The vorticity at which a superconducting disc nucleates in a non-uniform field

The linearized Ginzburg–Landau operator H = (−i∇ − A)² acts on the continuum disc r < 1, with ∂ψ/∂r = 0 at r = 1. The field is B = 2 − 8r², so A_φ = r − 2r³. Which angular factor e^(imφ) has the lowest level E, and what is E?

Bounds are rounded outwards (lower ones down, upper ones up). Gaps come from the printed numbers.

The enclosed flux is Φ = r² − 2r⁴ quanta, and sector m has the potential (m − Φ)²/r². Since −1 ≤ Φ ≤ 0.125, any m < −1 or m > 1 has a higher potential everywhere than the nearer of those two, and can't be lowest. Put x = r² and write the radial function as r^|m| f(x). For f > 0 obeying the boundary conditions, a sector's lowest level lies within the range of Hf/f (Barta). When its numerator and denominator are expanded in x^j(1 − x)^(n − j), with n the larger degree, Hf/f is a weighted mean of the ratios of their coefficients. Numerical solutions suggest separating the sectors at 1.9.

m = 0: Hf = −4x f″ − 4f′ + (x − 4x² + 4x³)f, with f′(1) = 0.
  f = 1, f′ = 0,
  Hf/f = x − 4x² + 4x³.
The ratios are 0/1 ≈ 0.00, 1/3 ≈ 0.33, −2/3 ≈ −0.67, 1/1 ≈ 1.00, all below 1.9.

m = −1: Hf = −4x f″ − 8f′ + (2 − 3x − 4x² + 4x³)f, with f′(1) = −½f(1).
  f = 3 − x, f′ = −1,
  Hf/f = (14 − 11x − 9x² + 16x³ − 4x⁴)/(3 − x).
The ratios are 14/3 ≈ 4.67, 45/11 ≈ 4.09, 42/15 ≈ 2.80, 21/9 ≈ 2.33, 6/2 ≈ 3.00, all above 1.9.

m = 1: Hf = −4x f″ − 8f′ − (2 − 5x + 4x² − 4x³)f, with f′(1) = −½f(1).
  f = 7 − 4x + x², f′ = −4 + 2x,
  Hf/f = (18 + 19x − 50x² + 49x³ − 20x⁴ + 4x⁵)/(7 − 4x + x²).
The ratios are 18/7 ≈ 2.57, 109/31 ≈ 3.52, 206/55 ≈ 3.75, 193/49 ≈ 3.94, 94/22 ≈ 4.27, 20/4 ≈ 5.00, all above 1.9.

So the ground state has m = 0. Polynomials fitted to flatten Hf/f about the numerical energies, checked exactly, for it and for m = −1, which lies about 2.97 higher:
degree | E ≥ | E ≤ | m = −1 level ≥ | ≤ | E's gap/splitting | seconds
3 | 0.04 | 0.29 | 3.00 | 3.27 | 0.084 | 0.01
4 | 0.1644 | 0.1661 | 3.117 | 3.148 | 5.7e-4 | 0.02
6 | 0.16515 | 0.16539 | 3.13248 | 3.13288 | 8.1e-5 | 0.02
8 | 0.16526895 | 0.16526923 | 3.1326789 | 3.1326835 | 9.4e-8 | 0.03

The candidate sectors' lowest levels are about 3.133 (m = −1), 0.165 (m = 0) and 4.005 (m = 1).

The lowest sector as B is scaled:
factor | m | lower | upper
0.3 | 0 | 0.0149 | 0.0150
0.55 | 0 | 0.0502 | 0.0503
0.85 | 0 | 0.1196 | 0.1197
1 | 0 | 0.1652 | 0.1653
1.1 | 0 | 0.1996 | 0.1997